Alignment of BeI₂ in 8 GW/cm²

Treat BeI₂ as a rigid linear rotor with B = 0.423 GHz. A nonresonant laser of 8 GW/cm², polarized linearly, acts on its polarizability anisotropy of 7.5 Å³ (B3LYP/def2-TZVPPD). The coupling is 0.3163 GHz per Å³·GW/cm². In units of B, rounded, with constants dropped and nuclear spin ignored,

H = J² − 44.9 cos²θ,

where θ is the angle between axis and field. The angular momentum J has projection M = 0 on the field. Bound the lowest energy E in this sector, and its ⟨cos²θ⟩. All claims are about this model, not about experiment.

Bounds, including derived ones and the tabulated min U and max U, are rounded outwards (lower ones down, upper ones up). Slacks come from the printed numbers.

Put c = cos θ and write the state's θ dependence as f(c). Then H takes f to −(1 − c²)f″ + 2cf′ + (−44.9c²)f. Dropping the derivatives gives E ≥ −44.90, from c = −1. The field-free state f = 1 has ⟨c⟩ = 0 and ⟨c²⟩ = 1/3, so E ≤ −14.96.

For f = exp(∫W dc) the local energy is

U = −44.9c² + 2cW − (1 − c²)(W′ + W²),

and Barta's inequalities put E between its least and greatest values on [−1, 1]. The least is concave in W, so finding a good polynomial W is a convex problem.

W = 6.1c gives U = −6.1 − 63.81c² + 37.21c⁴, with minima −33.456 at c = ±0.93.

W = 9.223c − 3.147c³ gives U ≈ −9.223 − 92.8537c² + 127.3783c⁴ − 67.9532c⁶ + 9.9036c⁸, with minima −32.749 at c = ±0.86 and −32.748 at c = ±1.

W = 11.9577c − 8.966c³ + 3.178c⁵ gives U ≈ −11.9577 − 125.11549c² + 296.69207c⁴ − 348.57177c⁶ + 213.38019c⁸ − 67.08758c¹⁰ + 10.09968c¹², with minima −32.6010 at c = ±0.77 and −32.6006 at c = ±0.96.

In the table, Ritz's upper bound uses a polynomial f of one degree more than W. Degree 25 gives E ≤ −32.54397237, which is 17.6 below the field-free state's energy. Slack is the distance from min U up to that bound, relative to 17.6. The moments are those of the dual optimum, an uncertified distribution on the lowest points of U.

degree of W | min U | slack | max U | Ritz | ⟨c²⟩ | time
1 | −33.46 | 5.2% | −6 | −29.6 | 0.851 | 40 ms
3 | −32.75 | 1.2% | −9 | −32.30 | 0.848 | 60 ms
5 | −32.601 | 0.32% | −11 | −32.5362 | 0.849 | 90 ms
7 | −32.567 | 0.13% | −14 | −32.54386 | 0.849 | 100 ms
9 | −32.555 | 0.063% | −16 | −32.54397170 | 0.850 | 200 ms
11 | −32.5495 | 0.031% | −18 | −32.54397236 | 0.850 | 200 ms

The state of degree 25 has ⟨c²⟩ = 0.850. Altogether −32.5495 ≤ E ≤ −32.54397237, or about −13.77 GHz for BeI₂. Barta's lower bound is closer than Ritz's upper one at degree 1 and 3.

E is concave in the coupling x = 44.9 of cos²θ, with slope −⟨cos²θ⟩. Lower bounds on either side (each from its own W), with the Ritz bound at x (rounded up), therefore enclose the slope. W of degree 1 gives E ≥ −9.1 at x = 14.9 and E ≥ −59.6 at 74.9, so (−9.1 + 32.5)/30 ≤ ⟨cos²θ⟩ ≤ (−32.5 + 59.6)/30, or 0.78 ≤ ⟨cos²θ⟩ ≤ 0.91. W of degree 3 gives E ≥ −24.37 at x = 34.9 and E ≥ −41.31 at 54.9, so (−24.37 + 32.54)/10 ≤ ⟨cos²θ⟩ ≤ (−32.54 + 41.31)/10, or 0.817 ≤ ⟨cos²θ⟩ ≤ 0.877. W of degree 11 gives E ≥ −30.008 at x = 41.9 and E ≥ −35.107 at 47.9, so (−30.008 + 32.543)/3 ≤ ⟨cos²θ⟩ ≤ (−32.543 + 35.107)/3, or 0.8450 ≤ ⟨cos²θ⟩ ≤ 0.8547.

Gaps and ratios use the printed bounds unless stated. Intermediate decimals and uncertified values are each rounded from full precision. The final lower bound is the table's at degree 11.